Order of two Bloch levels at X in a square lattice with plane group p4mm

A particle in the infinite continuum has H = −∇² + V, with

V = 0.6 C₁ − 0.4 C₂ − 0.3 C₃
C₁ = cos x + cos y
C₂ = cos 2x + cos 2y
C₃ = cos 3x cos y + cos x cos 3y

Lengths are in units of a/2π and energies of (2πħ/a)²/2m, for a square of side a. Reciprocal vectors G = (h, j) have integer entries, and |G|² = h² + j².

At Bloch vector k = (1/2, 0), sector A is odd under (x, y) → (−x, −y) and (−x, y). Sector B is even under (−x, y) and (−x, −y). Bound their lowest levels, E_A and E_B, and Δ = E_B − E_A.

Bounds are rounded outwards (lower ones down, upper ones up), and each term in a sum's upper bound is rounded up. Percentages and bounds on Δ come from the printed numbers.

Term by term, V ≥ v = −(0.6×2 + 0.4×2 + 0.3×2) = −2.6.

Sector A has symmetrized waves of kinetic energy 0.25, 1.25, 2.25, …, of which nine are needed.

function | kinetic energy t | mean square
f₁ = sin(x/2) | 0.25 | 1/2
f₂ = sin(x/2) cos y | 1.25 | 1/4
f₃ = sin(3x/2) | 2.25 | 1/2
f₄ = sin(x/2) cos 2y | 4.25 | 1/4
f₅ = sin(5x/2) | 6.25 | 1/2
f₆ = sin(5x/2) cos y | 7.25 | 1/4
f₇ = sin(x/2) cos 3y | 9.25 | 1/4
f₈ = sin(3x/2) cos 3y | 11.25 | 1/4
f₉ = sin(7x/2) cos y | 13.25 | 1/4

C₁f₁ = −(1/2) f₁ + f₂ + (1/2) f₃
C₂f₁ = −(1/2) f₃ + f₄ + (1/2) f₅
C₃f₁ = −(1/2) f₆ − (1/2) f₇ + (1/2) f₈ + (1/2) f₉
Vf₁ = −0.3 f₁ + 0.6 f₂ + 0.5 f₃ − 0.4 f₄ − 0.2 f₅ + 0.15 f₆ + 0.15 f₇ − 0.15 f₈ − 0.15 f₉

So f₁ has energy θ = 0.25 − 0.3 = −0.05, and squared couplings (after normalization) w₂ = 0.6²/2 = 0.18, w₃ = 0.5² = 0.25, w₄ = 0.4²/2 = 0.08, w₅ = 0.2² = 0.04, w₆ = 0.15²/2 = 0.01125, w₇ = 0.15²/2 = 0.01125, w₈ = 0.15²/2 = 0.01125 and w₉ = 0.15²/2 = 0.01125. Orthogonal to f₁, H ≥ t + v ≥ 1.25 − 2.6 = −1.35. By the Schur complement, any E below −1.35 with Σ w/(t + v − E) ≤ θ − E is a lower bound. At E = −1.51 the sum is 0.18/0.16 + 0.25/1.16 + 0.08/3.16 + 0.04/5.16 + 0.01125/6.16 + 0.01125/8.16 + 0.01125/10.16 + 0.01125/12.16 ≤ 1.125 + 0.216 + 0.026 + 0.008 + 0.002 + 0.002 + 0.002 + 0.001 = 1.382, and θ − E = 1.46, so E_A ≥ −1.51. Temple's inequality gives nothing from f₁, since −1.35, the bound on the sector's second level, doesn't exceed θ. V averages −0.5 in f₂, so f₁ + u f₂ has energy (−0.05 + 0.6 u + 0.375 u²)/(1 + 0.5 u²), and u = −0.61 gives E_A ≤ −0.23.

Sector B starts at t = 0.25, 1.25, 2.25, …, of which nine are needed.

function | t | mean square
g₁ = cos(x/2) | 0.25 | 1/2
g₂ = cos(x/2) cos y | 1.25 | 1/4
g₃ = cos(3x/2) | 2.25 | 1/2
g₄ = cos(x/2) cos 2y | 4.25 | 1/4
g₅ = cos(5x/2) | 6.25 | 1/2
g₆ = cos(5x/2) cos y | 7.25 | 1/4
g₇ = cos(x/2) cos 3y | 9.25 | 1/4
g₈ = cos(3x/2) cos 3y | 11.25 | 1/4
g₉ = cos(7x/2) cos y | 13.25 | 1/4

C₁g₁ = (1/2) g₁ + g₂ + (1/2) g₃
C₂g₁ = (1/2) g₃ + g₄ + (1/2) g₅
C₃g₁ = (1/2) g₆ + (1/2) g₇ + (1/2) g₈ + (1/2) g₉
Vg₁ = 0.3 g₁ + 0.6 g₂ + 0.1 g₃ − 0.4 g₄ − 0.2 g₅ − 0.15 g₆ − 0.15 g₇ − 0.15 g₈ − 0.15 g₉

Here θ = 0.25 + 0.3 = 0.55, and w₂ = 0.6²/2 = 0.18, w₃ = 0.1² = 0.01, w₄ = 0.4²/2 = 0.08, w₅ = 0.2² = 0.04, w₆ = 0.15²/2 = 0.01125, w₇ = 0.15²/2 = 0.01125, w₈ = 0.15²/2 = 0.01125 and w₉ = 0.15²/2 = 0.01125. E must stay below 1.25 − 2.6 = −1.35. At E = −1.45 the sum is 0.18/0.1 + 0.01/1.1 + 0.08/3.1 + 0.04/5.1 + 0.01125/6.1 + 0.01125/8.1 + 0.01125/10.1 + 0.01125/12.1 ≤ 1.800 + 0.010 + 0.026 + 0.008 + 0.002 + 0.002 + 0.002 + 0.001 = 1.851, and θ − E = 2, so E_B ≥ −1.45. Temple fails, as −1.35 ≤ θ. V averages 0.1 in g₂, so g₁ + u g₂ has energy (0.55 + 0.6 u + 0.675 u²)/(1 + 0.5 u²), and u = −0.61 gives E_B ≤ 0.37.

So far −1.22 ≤ Δ ≤ 1.88, which leaves the order open. Now let P project on a sector's n functions of least kinetic energy, listed above or not. Ritz's upper bound ignores the rest. Schur's lower bound keeps the couplings to them, but lowers V to −2.6 among them. Aronszajn's lowers W = V + 2.6 ≥ 0 to WP(PWP)⁻¹PW, and also bounds the second level, which Temple's inequality needs.

sector | n | Ritz (upper) | Schur | Aronszajn | Temple | (upper − best lower)/splitting | time
A | 1 | −0.05 | −1.51 | −1.41 | no bound | 184% | 4 ms
A | 3 | −0.31 | −0.52 | −0.48 | −0.84 | 23% | 4 ms
A | 7 | −0.394 | −0.418 | −0.417 | −0.526 | 3.1% | 4 ms
A | 16 | −0.41225 | −0.41253 | −0.41252 | −0.41620 | 0.037% | 5 ms
A | 37 | −0.41249448 | −0.41249459 | −0.41249459 | −0.41249837 | 1.5×10⁻⁵% | 7 ms
B | 1 | 0.55 | −1.45 | −1.39 | no bound | 263% | 4 ms
B | 3 | 0.37 | 0.25 | 0.26 | −0.30 | 15% | 4 ms
B | 7 | 0.3275 | 0.3243 | 0.3244 | 0.3021 | 0.42% | 4 ms
B | 16 | 0.32507 | 0.32496 | 0.32496 | 0.32363 | 0.015% | 5 ms
B | 37 | 0.32497578 | 0.32497573 | 0.32497573 | 0.32497432 | 6.8×10⁻⁶% | 7 ms

Hence 0.73747021 ≤ Δ ≤ 0.73747037, and A is lower. Among all the levels at this k (uncertified), E_A is band 1 and E_B is band 2.

First-order perturbation theory gives Δ = 0.6. Second order gives −0.05 − 0.18/1 − 0.25/2 − 0.08/4 − 0.04/6 − 0.01125/7 − 0.01125/9 − 0.01125/11 − 0.01125/13 ≈ −0.3864 for A, which is provably too high, by about 3.5% of |Δ|. For B it gives 0.55 − 0.18/1 − 0.01/2 − 0.08/4 − 0.04/6 − 0.01125/7 − 0.01125/9 − 0.01125/11 − 0.01125/13 ≈ 0.3336, which is provably too high, by about 1.2% of |Δ|.

Against E_B ≈ 0.324976, at n = 7 the Ritz value, 0.327498, is 0.002522 too high and the Schur bound, 0.324387, is 0.000589 too low. The omitted part of the state has mean kinetic energy 12 and mean potential −0.5 (uncertified), where the bound assumes −2.6. Giving every omitted function the least of their kinetic energies, 7.25, makes the Schur bound 0.320634, which multiplies its error by 7.4.